Bounds on ground-state correlations in the Hubbard model on a chain with triangles, four-rings and three sites per cell at n = 4/3

Spin-½ electrons move on an infinite one-dimensional lattice with sites A, B and C in each cell. Each cell's bonds, with the far end's cell offset in brackets, are of three types:
  α: A–B
  β: A–C, B–C
  γ: A–A(1), B–B(1)
Coordination numbers are 4 for A and B, and 2 for C.

  H = −Σ_bonds t T_ij + Σ_sites U d_i,

with T_ij = Σ_σ (c†_iσ c_jσ + h.c.), n_i = n_i↑ + n_i↓ and d_i = n_i↑ n_i↓. Here t = 1 and U = 6. There are n = 4/3 electrons per site, or 4 per cell, and e is the ground-state energy per site. What can be proved about ⟨d(C0)⟩ and ⟨T(A0,B0)⟩ and about other local means, in any ground state averaged over the translations and point symmetries of H? Sites are named by position, so B1 is site B of cell 1.

Bounds and proved ranges are rounded outwards (lower ends down, upper ends up), and a tiny safety margin can shift even round values. Percentages and ratios come from the printed numbers.

Averaging also over spin rotations changes none of the means bounded here. The state's expectation values (moments) have the given density, and obey four more kinds of constraint. Minimizing and maximizing a mean over all symmetric moments that do so is a semidefinite program, whose dual certifies the range.

Positivity: ⟨O†O⟩ ≥ 0 for every O on one bond, and for all linear combinations of the following. Operators are taken from windows: those of radius 0 to 2, counted in bonds, around the site A0 hold 1, 5 and 11 sites. The largest supplies c_i; b_i. That of radius 1 supplies S_i; {n_i, n_i²}; c_i c_i; c†_i c_j; c_i c_j; ñ_i c_j; S_i c_j; c†_i c_j c_j; S_i S_j; S_i c_l; ñ_i c_l; S_i b_j. Here a pair i, j is a bond; l is two bonds from i; ñ_i = n_i − 1; b_iσ = (2n_i,−σ − 1)c_iσ; S is the spin. Adjoints and all spin components are included. Positivity is also imposed for all O on the sites A0 B0 C0, A0 B0 A1, A0 C0 A1 and A0 A1 A2. These involve 797 moments and give e ≥ 0.9833.

Energy: a ground state lies below every trial state. Uncorrelated sites, filled at random so as to minimize just the on-site terms, have energy 2. A Hartree–Fock state in a doubled cell (local spins up to 0.32, hardly any net spin) gives e ≤ 1.1377. Matrix-product states of bond dimension 16, 40 and 100 give e ≤ 1.0778, 1.0656 and 1.0611. So the moments' energy is held below 1.0611.

Stationarity: ⟨[H, O]⟩ = 0 for every number-conserving O. A search among O of low degree gave 23 independent equations with no new moments, raising the bound to 0.9850. Of five simple examples, the three most violated without stationarity follow. We write P_ij = c†_i↑ c†_i↓ c_j↓ c_j↑ + h.c., X_ij = Σ_σ (c†_iσ c_jσ + h.c.) n_i,−σ, Y_ij = Σ_σ (c†_iσ c_jσ + h.c.)(n_i,−σ − n_j,−σ)², S_ij = ½ c†_i σ c_j + h.c. (σ being the Pauli matrices) and R_kij = c†_k↑ c†_k↓ (c_i↓ c_j↑ + c_j↓ c_i↑) + h.c.
O = Σ_σ c†_iσ c_jσ − h.c., with i = C0, j = A0, gives after merging equivalent terms
  −2⟨n(A0)⟩ + 2⟨n(C0)⟩ − ⟨T(A0,B0)⟩ + ⟨T(A0,C0)⟩ − 6⟨X(A0,C0)⟩ + 6⟨X(C0,A0)⟩ + 2⟨T(C0,A1)⟩ = 0.
From the best trial state's unrounded means these terms are about −2.6483, 2.7035, −0.5988, 0.6230, −3.2486, 3.6201 and −0.4504, with sum 0.0005. Without stationarity, the moments found at the lowest and highest ⟨d(C0)⟩ make it −1.09 and 0.90.
O = Σ_σ n_i,−σ c†_iσ c_jσ − h.c., with i = C0, j = A0, gives after merging equivalent terms
  4⟨d(C0)⟩ − ⟨n(A0) n(C0)⟩ + 4⟨S(A0)·S(C0)⟩ + 2⟨P(A0,C0)⟩ − 3⟨X(A0,C0)⟩ + 4⟨X(C0,A0)⟩ + 3⟨Y(A0,C0)⟩ + 2⟨X(C0,A1)⟩ − 0.5⟨n(C0) T(A0,B0)⟩ + 2⟨S(C0)·S(A0,B0)⟩ + ⟨R(C0,A0,B0)⟩ = 0.
From the best trial state's unrounded means these terms are about 1.41640, −1.71004, 0.09848, 0.01136, −1.62429, 2.41340, 0.29634, −0.40264, −0.31065, −0.19626 and 0.00673, with sum −0.00117. Without stationarity, the moments found at the lowest and highest ⟨d(C0)⟩ make it −1.07 and 0.89.
O = Σ_σ n_i,−σ c†_iσ c_jσ − h.c., with i = A0, j = C0, gives after merging equivalent terms
  4⟨d(A0)⟩ + ⟨X(A0,B0)⟩ − ⟨n(A0) n(C0)⟩ + 4⟨S(A0)·S(C0)⟩ + 2⟨P(A0,C0)⟩ + 3⟨X(A0,C0)⟩ − 3⟨X(C0,A0)⟩ + 3⟨Y(A0,C0)⟩ − 0.5⟨n(A0) T(B0,C0)⟩ + 2⟨S(A0)·S(B0,C0)⟩ + ⟨R(A0,B0,C0)⟩ − ⟨n(A0) T(C0,A1)⟩ + 4⟨S(A0)·S(C0,A1)⟩ + 2⟨R(A0,C0,A1)⟩ = 0.
From the best trial state's unrounded means these terms are about 1.42, 0.49, −1.71, 0.10, 0.01, 1.62, −1.81, 0.30, −0.35, −0.24, 0.03, 0.39, −0.41 and 0.16, which cancel to two decimals. Without stationarity, the moments found at the lowest and highest ⟨d(C0)⟩ make it 0.83 and −0.79.

Stability: the state is a ground state of H − μN for some chemical potential μ, so ⟨O†[H − μN, O]⟩ ≥ 0. This is imposed for linear combinations of one-site operators from the window of radius 1. Since μ is unknown, they have to conserve N. For Hermitian O it is the sum rule ⟨[O, [H, O]]⟩ ≥ 0:
  O = d(C0) gives 2⟨X(C0,A0)⟩ ≥ 0;
  O = n(C0) gives 2⟨T(A0,C0)⟩ ≥ 0.

The table has the proved ranges as constraints are added, and then as some are weakened again.
constraints | ⟨d(C0)⟩ | ⟨T(A0,B0)⟩ | seconds
single bonds and energy | 0.000 to 1.000 | −1.408 to 2.000 | 0.1
positivity and energy | 0.098 to 0.619 | −0.026 to 0.867 | 5
+ stationarity | 0.175 to 0.538 | 0.015 to 0.793 | 5
+ stability | 0.175 to 0.538 | 0.015 to 0.793 | 5
all four, with the mean-field ceiling 1.1377 | 0.116 to 0.633 | −0.200 to 0.928 | 5
no energy ceiling | 0.011 to 0.958 | −0.787 to 1.289 | 6
no energy ceiling and no stability | 0.000 to 0.980 | −1.272 to 1.290 | 6
For ⟨d(C0)⟩, stationarity narrows the range by 30%. With no ceiling it is 2.6 times as wide. For ⟨T(A0,B0)⟩, stationarity narrows the range by 13%. With no ceiling it is 2.7 times as wide, and there stability cuts 19% of the range.

With all constraints, the proved ranges are these, beside uncertified values.
mean | bonds apart | proved range | best trial state | mean field
⟨n(A0)⟩ | 0 | 1.235 to 1.415 | 1.324 | 1.326
⟨n(C0)⟩ | 0 | 1.170 to 1.529 | 1.352 | 1.349
⟨d(C0)⟩ | 0 | 0.175 to 0.538 | 0.354 | 0.350
⟨d(A0)⟩ | 0 | 0.277 to 0.446 | 0.355 | 0.366
⟨T(A0,B0)⟩ | 1 | 0.015 to 0.793 | 0.599 | 0.651
⟨T(A0,A1)⟩ | 1 | 0.556 to 0.967 | 0.679 | 0.558
⟨T(A0,C0)⟩ | 1 | 0.439 to 0.806 | 0.623 | 0.656
⟨T(C0,A1)⟩ | 2 | −0.471 to 0.078 | −0.225 | −0.149
⟨S(A0)·S(C0)⟩ | 1 | −0.183 to 0.077 | 0.025 | 0.060
⟨S(A0)·S(B0)⟩ | 1 | −0.206 to 0.096 | −0.013 | 0.041
⟨S(A0)·S(A1)⟩ | 1 | −0.249 to 0.014 | −0.126 | −0.103
⟨S(C0)·S(A1)⟩ | 2 | −0.271 to 0.104 | −0.083 | −0.089
⟨n(A0) n(B0)⟩ | 1 | 1.456 to 2.009 | 1.704 | 1.675
⟨n(A0) n(C0)⟩ | 1 | 1.587 to 1.870 | 1.710 | 1.684
⟨n(A0) n(A1)⟩ | 1 | 1.453 to 1.953 | 1.709 | 1.718
⟨P(A0,A1)⟩ | 1 | −0.011 to 0.085 | 0.028 | 0.039

The sign of the spin correlation is left open for ⟨S(A0)·S(C0)⟩, ⟨S(A0)·S(B0)⟩, ⟨S(A0)·S(A1)⟩ and ⟨S(C0)·S(A1)⟩. The ranges exclude none of the mean-field values. The energy itself is known to 8.1% of the 0.9389 gained over the uncorrelated sites: 0.9850 ≤ e ≤ 1.0611.